The spin of five strongly repelling electrons on a seven-site cluster with eight bonds

The seven sites have one orbital each, and the eight bonds are 1–2–3–4, 6–7, 1–5, 3–5, 3–6 and 3–7. The Hamiltonian is H = −t Σ hᵢⱼ + U Σ nᵢ↑nᵢ↓, where hᵢⱼ = Σσ (c†ᵢσ cⱼσ + h.c.) hops along a bond. Here t = 1, so energies are in units of t.

This finite Hubbard model holds five electrons, and E(S) is its lowest energy with total spin S. Which spin does the ground state have at large U, and from which U on can that be proved?

Each U that suffices for the proof is rounded up, as are bounds marked ≤. Ratios come from the printed numbers.

The one-electron levels are −2.64797, −1.27463, −0.29216, 0, 0.86210, 1 and 2.35266. The fully polarized state fills the lowest five, for an energy of −3.3527 at any U. Let T be the hopping, P project on states with no doubly occupied site, and Q = 1 − P. At U = ∞ only PTP is left.

S | multiplets in P | in Q | lowest of T | lowest of PTP
1/2 | 105 | 385 | −8.1374 | −3.9917
3/2 | 84 | 140 | −6.8627 | −3.9344
5/2 | 21 | 0 | −3.3527 | −3.3527

The doublet wins at U = ∞, and since that state feels no repulsion, its energy E* ≈ −3.9917 is an upper bound at every U. For another spin, let γ be the height of PTP above E*, and κ the depth of T below E*, so that Q(H − E*)Q ≥ U − κ. With B = QTP, the Schur complement shows that this spin lies above E* once U > κ + ‖B(PTP − E*)⁻¹B†‖, and more crudely once U > κ + ‖B‖²/γ. For S = 3/2 the crude value is about 2.8710 + 13.41/0.0573. Keeping all of QHQ gives the exact U at which the spin passes E*. Each value is rounded up and verified (0.05 s in all), and covers every larger U. S = 5/2 has no states in Q, and stays above E*.

S | κ | γ | ‖B‖² | U that suffices: crude | with the resolvent | with all of QHQ
3/2 | 2.8710 | 0.0573 | 13.41 | 237 | 155 | 150

So the ground state is a doublet for every U ≥ 150. The crude test asks for 1.58 times that, and the resolvent for 1.03 times. The doublet's own energy is lower at finite U, and an upper bound found at one U holds for all smaller U. Using it in place of E* extends the proof a step at a time.

from U | E(1/2) ≤ | first other spin to reach it | proved down to U
150 | −4.0773 | 3/2 | 59.9
59.9 | −4.2036 | 3/2 | 31.5
31.5 | −4.3870 | 3/2 | 18.4
18.4 | −4.6466 | 3/2 | 11.2
11.2 | −5.0071 | 3/2 | 6.76
6.76 | −5.5035 | 3/2 | 3.77
3.77 | −6.1784 | 3/2 | 1.51
1.51 | −7.1205 | none | 0

Together these prove S = 1/2 for all U ≥ 0. Uncertified values of E(S) − E*, for the spins that depend on U, are:

U | S = 1/2 | S = 3/2
5 | −1.855 | −1.266
10 | −1.116 | −0.725
20 | −0.607 | −0.360
50 | −0.253 | −0.113
100 | −0.128 | −0.028
200 | −0.064 | 0.014
500 | −0.026 | 0.040

Other electron numbers N < 7 go the same way. Near ties at U = ∞ are left undecided.

N | E* | other S | κ | γ | ‖B‖² | U with the resolvent | with all of QHQ
2 | −4.1735 (S = 0) | 1 | −0.2509 | 0.2509 | 0.00 | 0 | 0
3 | −4.6999 (S = 1/2) | 3/2 | −0.4851 | 0.4851 | 0.00 | 0 | 0
4 | −4.6779 (S = 0) | 1 | 2.1848 | 0.0854 | 13.31 | 83.6 | 78.9
4 | the same | 2 | −0.4631 | 0.4631 | 0.00 | 0 | 0
6 | −2.648 (S = 1 or 2, within 0.01) | – | – | – | – | – | –